Proving Temple's hypothesis for ¹A₁′, ³E′ and ¹E′ in two electrons on six charges 5/4 (triangle with its midpoints, R = 1.5 bohr)

Two electrons move in the continuum around fixed point charges: X(1), X(2) and X(3) form an equilateral triangle of side 2R, and X(4), X(5) and X(6) are the midpoints of the sides opposite them, in that order, where R = 1.5. In atomic units Ĥ = h₁ + h₂ + 1/r₁₂, with h = −∇²/2 − (5/4)/r_X(1) − (5/4)/r_X(2) − (5/4)/r_X(3) − (5/4)/r_X(4) − (5/4)/r_X(5) − (5/4)/r_X(6). Energies omit the Coulomb energy among the centres, 9·(25/16)/1.5 + 3·(25/16)/2.598 + 3·(25/16)/3 ≈ 12.742. The point group is D3h, with X(1) at (1.73, 0, 0) and X(4) at (−0.87, 0, 0) and the others placed by symmetry. In each of the sectors ¹A₁′ (totally symmetric), ³E′ (transforming like x) and ¹E′, the levels are E₀ ≤ E₁ ≤ …, with each multiplet counted once. How much repulsion must a bound on E₁ keep for Temple's inequality to bound E₀?

Bounds are rounded outwards (lower ones and ρ down, upper ones up). Gaps and widths come from the printed numbers, and the gaps are rounded up.

For a normalized ψ of K symmetrized correlated Gaussians, λ = ⟨Ĥ⟩ is an upper bound and r = (Ĥ − λ)ψ is the residual. If λ < ρ ≤ E₁, then (Ĥ − E₀)(Ĥ − ρ) ≥ 0, which gives Temple's E₀ ≥ λ − ‖r‖²/(ρ − λ). Even with half its kinetic energy, h is certified to stay above −6. So with T the electrons' kinetic energy and any s > 0, Ĥ + c ≥ (T + s)/2 for c = 12 + s/2. Dividing the product by Ĥ + c discounts the residual's short wavelengths, and gives the weighted bound E₀ ≥ λ − μ(ρ + c)/(ρ − λ) for a certified μ ≥ 2⟨r|(T + s)⁻¹|r⟩. Both norms are rounded up far enough to cover the rounding of λ.

The states of h below −1.3 are counted by the eigenvalues above 1 of its Birman–Schwinger kernel. Expanding that in 1224 Sturmians, with a bound on the rest, shows that eigenvalue number 29 is at most 0.978, so there are only 28: 6×a₁′ + 6×e′ + 3×a₂″ + 3×e″ + a₂′. Gaussian orbitals |i⟩ approximate those, and 2×a₁′ + e′ + e″ more allow for correlation. Bounds on their residuals prove h ≥ Σ eᵢ|i⟩⟨i| − 1.3(1 − P), where P projects on all 34. These are the main ones used below, with their radius about the centre of charge, their mean inverse distance from each kind of centre (which shows where they sit) and their e:

orbital | √⟨r²⟩ | ⟨1/r_X(1)⟩ | ⟨1/r_X(4)⟩ | e
1a₁′ | 1.11 | 0.60 | 1.03 | −4.996
1e′ | 1.49 | 0.66 | 0.85 | −4.009
2a₁′ | 1.96 | 0.70 | 0.63 | −3.057
2e′ | 1.8 | 0.66 | 0.73 | −3.029
3a₁′ | 2.3 | 0.44 | 0.50 | −2.276
3e′ | 2.6 | 0.44 | 0.52 | −2.158
4a₁′ | 2.4 | 0.49 | 0.54 | −1.990
1a₂′ | 2.6 | 0.47 | 0.46 | −1.842
5a₁′ | 3.5 | 0.36 | 0.39 | −1.664
4e′ | 3.3 | 0.39 | 0.38 | −1.646

Without repulsion a configuration has its bare energy, the sum of its e. A state with an electron outside P is only known to lie above −4.996 − 1.3 = −6.296, a ceiling on every bound from these orbitals. Bazley's projection restores part of the repulsion: by Cauchy–Schwarz, 1/r₁₂ is at least the operator that is (Q r₁₂ Q)⁻¹ on a set Q of configurations and 0 elsewhere, so that replacement lowers every level. A bound is set either by an eigenvalue of the matrix inside Q or by something left outside. Q starts from the lowest two configurations. Each later step adds the lowest one outside if that holds the bound down, and otherwise the one that gains most at that step. The first few give a certificate: with their bare energies D on a diagonal and a rounded matrix M ≥ Q r₁₂ Q, completing squares in D + M⁻¹ − x leaves as many negative ones as there are eigenvalues below x. That is done with the exact M⁻¹ and shown rounded, without terms under 0.0005, and rounding M and x can leave it a little below the table's row for the same configurations. The conclusions use each table's last row, and not these short certificates. Each table also shows how far below λ the two bounds on E₀ fall with that ρ, rounded up.

¹A₁′ has 8·9/2 (a₁′⊗a₁′) + 7·8/2 (e′⊗e′) + 3·4/2 (a₂″⊗a₂″) + 4·5/2 (e″⊗e″) + 1·2/2 (a₂′⊗a₂′) = 81 configurations. With K = 128 (84 s), λ = −9.1757328, ‖r‖² = 0.0475, s = 2, c = 13 and μ = 1.23×10⁻⁵.

added to Q | its bare energy | ρ set by | ρ | ρ − λ | Temple gap | weighted gap
nothing |  | 1a₁′ 2a₁′ | −8.053 | 1.1227328 | 0.0424 | 0.0000542
(1a₁′)² | −4.996 − 4.996 = −9.992 | 1a₁′ 2a₁′ | −8.053 | 1.1227328 | 0.0424 | 0.0000542
1a₁′ 2a₁′ | −4.996 − 3.057 = −8.053 | (1e′)² | −8.018 | 1.1577328 | 0.0411 | 0.0000530
(1e′)² | −4.009 − 4.009 = −8.018 | Q's matrix | −7.563 | 1.6127328 | 0.0295 | 0.0000415
1e′ 3e′ | −4.009 − 2.158 = −6.167 | Q's matrix | −7.545 | 1.6307328 | 0.0292 | 0.0000412
1a₁′ 5a₁′ | −4.996 − 1.664 = −6.660 | Q's matrix | −7.537 | 1.6387328 | 0.0290 | 0.0000411
(2a₁′)² | −3.057 − 3.057 = −6.114 | Q's matrix | −7.529 | 1.6467328 | 0.0289 | 0.0000409
all 81 |  | Q's matrix | −7.494 | 1.6817328 | 0.0283 | 0.0000403

Dropping the repulsion already gives ρ > λ. For the first three, with x = −7.564:

rows of M | rows of M⁻¹, to four decimals | diagonal of D + M⁻¹ − x
1.445  −0.380  0.400 | 0.7602  0.1142  −0.1377 | −1.6678
−0.380  2.037  −0.408 | 0.1142  0.5305  0.0913 | 0.0415
0.400  −0.408  1.870 | −0.1377  0.0913  0.5841 | 0.1301

The quadratic form is about −1.668(v₁ − 0.068v₂ + 0.083v₃)² + 0.142(v₃ + 0.579v₂)² + 0.0020v₂². Outside Q nothing is below 1a₁′ 3a₁′ at −7.272, so E₁ ≥ −7.564, against the table's −7.563.

³E′ has 8·7 (a₁′⊗e′) + 7·6/2 (e′⊗e′) + 7·1 (e′⊗a₂′) + 3·4 (a₂″⊗e″) + 4·3/2 (e″⊗e″) = 102 configurations. With K = 128 (81 s), λ = −8.453338, ‖r‖² = 0.113, s = 2, c = 13 and μ = 6.39×10⁻⁵.

added to Q | its bare energy | ρ set by | ρ | ρ − λ | Temple gap | weighted gap
nothing |  | 1a₁′ 2e′ | −8.025 | 0.428338 | 0.264 | 0.000743
1a₁′ 1e′ | −4.996 − 4.009 = −9.005 | 1a₁′ 2e′ | −8.025 | 0.428338 | 0.264 | 0.000743
1a₁′ 2e′ | −4.996 − 3.029 = −8.025 | Q's matrix | −7.525 | 0.928338 | 0.122 | 0.000377
1a₁′ 4e′ | −4.996 − 1.646 = −6.642 | Q's matrix | −7.519 | 0.934338 | 0.121 | 0.000375
1e′ 4a₁′ | −4.009 − 1.990 = −5.999 | Q's matrix | −7.516 | 0.937338 | 0.121 | 0.000374
2a₁′ 2e′ | −3.057 − 3.029 = −6.086 | Q's matrix | −7.513 | 0.940338 | 0.121 | 0.000373
1e′ 1a₂′ | −4.009 − 1.842 = −5.851 | Q's matrix | −7.510 | 0.943338 | 0.120 | 0.000372
all 102 |  | Q's matrix | −7.494 | 0.959338 | 0.118 | 0.000367

Dropping the repulsion already gives ρ > λ. For the first three, with x = −7.521:

rows of M | rows of M⁻¹, to four decimals | diagonal of D + M⁻¹ − x
2.01  −0.14  0.02 | 0.4999  0.0347  0.0004 | −0.9841
−0.14  2.02  −0.33 | 0.0347  0.5057  0.0502 | 0.0017
0.02  −0.33  3.31 | 0.0004  0.0502  0.3071 | 1.1861

The quadratic form is about 1.186(v₃ + 0.042v₂)² − 0.984(v₁ − 0.035v₂)² + 0.0008v₂². Outside Q nothing is below 1a₁′ 3e′ at −7.154, so E₁ ≥ −7.521, against the table's −7.519.

¹E′ has 8·7 (a₁′⊗e′) + 7·8/2 (e′⊗e′) + 7·1 (e′⊗a₂′) + 3·4 (a₂″⊗e″) + 4·5/2 (e″⊗e″) = 113 configurations. With K = 128 (76 s), λ = −8.18743, ‖r‖² = 0.120, s = 2, c = 13 and μ = 0.000116.

added to Q | its bare energy | ρ set by | ρ | ρ − λ | Temple gap | weighted gap
nothing |  | 1a₁′ 2e′ | −8.025 | 0.16243 | 0.739 | 0.00356
1a₁′ 1e′ | −4.996 − 4.009 = −9.005 | 1a₁′ 2e′ | −8.025 | 0.16243 | 0.739 | 0.00356
1a₁′ 2e′ | −4.996 − 3.029 = −8.025 | (1e′)² | −8.018 | 0.16943 | 0.709 | 0.00342
(1e′)² | −4.009 − 4.009 = −8.018 | Q's matrix | −7.599 | 0.58843 | 0.204 | 0.00107
2a₁′ 2e′ | −3.057 − 3.029 = −6.086 | Q's matrix | −7.590 | 0.59743 | 0.201 | 0.00106
1e′ 3e′ | −4.009 − 2.158 = −6.167 | Q's matrix | −7.585 | 0.60243 | 0.200 | 0.00105
1a₁′ 4e′ | −4.996 − 1.646 = −6.642 | Q's matrix | −7.583 | 0.60443 | 0.199 | 0.00104
all 113 |  | Q's matrix | −7.571 | 0.61643 | 0.195 | 0.00103

Dropping the repulsion already gives ρ > λ. For the first three, with x = −7.6:

rows of M | rows of M⁻¹, to four decimals | diagonal of D + M⁻¹ − x
1.438  −0.201  0.081 | 0.7059  0.0699  −0.0122 | −0.6991
−0.201  1.945  −0.479 | 0.0699  0.5543  0.1339 | 0.1293
0.081  −0.479  1.941 | −0.0122  0.1339  0.5487 | 0.1307

The quadratic form is about −0.699(v₁ − 0.100v₂ + 0.017v₃)² + 0.136(v₂ + 0.973v₃)² + 0.0019v₃². Outside Q nothing is below 1a₁′ 3e′ at −7.154, so E₁ ≥ −7.6, against the table's −7.599.

Below, E₀ is enclosed by λ and the smallest gap. Separate Ritz calculations bound E₁ from above. The width of E₀'s enclosure is given relative to the ionization energy (the ion's ground energy, from a separate trial function, less this level's upper bound: −4.994 + 9.175 = 4.181 for ¹A₁′, −4.994 + 8.453 = 3.459 for ³E′, −4.994 + 8.187 = 3.193 for ¹E′).

sector | leading configurations of E₀ → E₁ (uncertified) | E₀ | width | E₁ | E₁ − E₀
¹A₁′ | (1a₁′)² (96%) → 1a₁′ 2a₁′ (75%) | [−9.1757731, −9.1757328] | 0.00096% | [−7.494, −7.432] | [1.681, 1.744]
³E′ | 1a₁′ 1e′ (99%) → 1a₁′ 2e′ (98%) | [−8.453705, −8.453338] | 0.011% | [−7.494, −7.465] | [0.959, 0.989]
¹E′ | 1a₁′ 1e′ (94%) → (1e′)² (52%) | [−8.18846, −8.18743] | 0.032% | [−7.571, −7.556] | [0.616, 0.633]

The second Ritz value of ψ's Gaussians, −7.426 in ¹A₁′, −7.448 in ³E′ and −7.512 in ¹E′, is above E₁ and would be a false ρ. The lowest triplet is ³E′, as the same methods give ³A₁′ ≥ −7.556, ³A₂″ ≥ −7.542, ³A₂′ ≥ −7.482 and at least −6.845 in every other sector.